Is there a gap in a four-state chain with the moves 01 ↔ 21 ↔ 22, 03 ↔ 12 and 10 ↔ 23 ↔ 30?

Each site of an infinite chain has the states |0⟩, |1⟩, |2⟩, |3⟩, and H = Σhᵢ, where hᵢ acts on 2 consecutive sites as P₁ + P₂ + P₃ + P₄, with orthogonal projectors on
P₁: |01⟩ − |21⟩ + |22⟩
P₂: 2|03⟩ − 3|12⟩
P₃: 2|10⟩ − 3|23⟩ − |30⟩
P₄: |33⟩
Bound Δ, the infimum of the positive spectrum over all finite defects and domain walls between zero-energy states.

All bounds are rounded outwards (lower ones down, upper ones up).

Up to period 3, the repeating patterns on which no term acts are 0, 1, 02, 13, 002 and 113.

Upper bounds. H maps a finite defect in such patterns only to other shapes and positions of it, and any positive level among these is at least Δ. A search of hundreds of defects for low levels gave these examples:
- …111 33 111… cannot move. On it H = 1.
- …111 3102 000…, …111 3232 000… and …111 3302 000… form a closed class, which stays in place. On it 14H = [[4,−6,−2], [−6,9,3], [−2,3,15]]. Here there is 1 zero mode, and the next level is (14 − √14)/14 ≤ 0.7328.
- …3131 2020… reaches more than 1000 shapes. Keeping 3, 10, 40, 200, 1000 of them, always adding the narrowest neighbour (widths up to 2, 3, 4, 6, 8), and minimizing ⟨H²⟩/⟨H⟩, which ignores zero modes, gives Δ ≤ 0.783, 0.509, 0.0328, 0.00695, 0.00694.

On 3 sites, h₁+h₂ splits the strings on which it acts into connected classes:
001 021 022 (and 1 more with this spectrum): [[1,−1,1], [−1,1,−1], [1,−1,1]]/3, eigenvalues 0 (×2), 1
the 9 strings connected to 003: characteristic polynomial x⁴(x − 1)(117x⁴ − 468x³ + 622x² − 308x + 43), eigenvalues 0 (×4), 0.227, 0.707, 1, 1.29, …
the 12 strings connected to 010: eigenvalues 0 (×6), 0.376, 0.710, 1 (×2), 1.29, …
the 9 strings connected to 031: characteristic polynomial x⁴(x − 1)(546x⁴ − 2184x³ + 2959x² − 1550x + 235), eigenvalues 0 (×4), 0.251, 0.860, 1, 1.14, …
033 110 123 130: [[238,0,−84,0], [0,52,−78,−26], [−84,−78,243,39], [0,−26,39,13]]/182, characteristic polynomial x(x − 1)(182x² − 364x + 45), eigenvalues 0, 0.132, 1, 1.87
103 112 233 303 312: [[108,−84,−78,−26,0], [−84,126,0,0,0], [−78,0,299,39,0], [−26,0,39,69,−84], [0,0,0,−84,126]]/182, characteristic polynomial x(x − 1)²(182x² − 364x + 45), eigenvalues 0, 0.132, 1 (×2), 1.87
133 (and 2 more with this spectrum): 1
310 323 330: [[4,−6,−2], [−6,9,3], [−2,3,15]]/14, characteristic polynomial x(14x² − 28x + 13), eigenvalues 0, (14 − √14)/14, (14 + √14)/14
333: 2

Lower bounds. Let εₘ be the least nonzero level of m consecutive terms with open ends. Terms more than 1 apart commute, so their products are ≥ 0, and ‖h‖ ≤ 1. Squaring the block and adding its translates, as Knabe did, then gives Δ ≥ (mεₘ − 1)/(m − 1), which no length below makes positive. A semidefinite program also looks for a γ for which H² − γH splits into positive m-term pieces and positive distant products, so Δ ≥ γ.
m | largest matrix | εₘ ≥ | in the class of | unknowns in the program | γ | seconds
2 | 12 | 0.1323 | 033 | 4 | fails (≈ −0.53) | 0.02
3 | 69 | 0.0124 | 0331 | 76 | fails (≈ −0.19) | 0.1
4 | 390 | 0.00240 | 00031 | 2197 | fails (≈ −0.071) | 7

So Δ ≤ 0.00694, and none of these lower bounds is positive.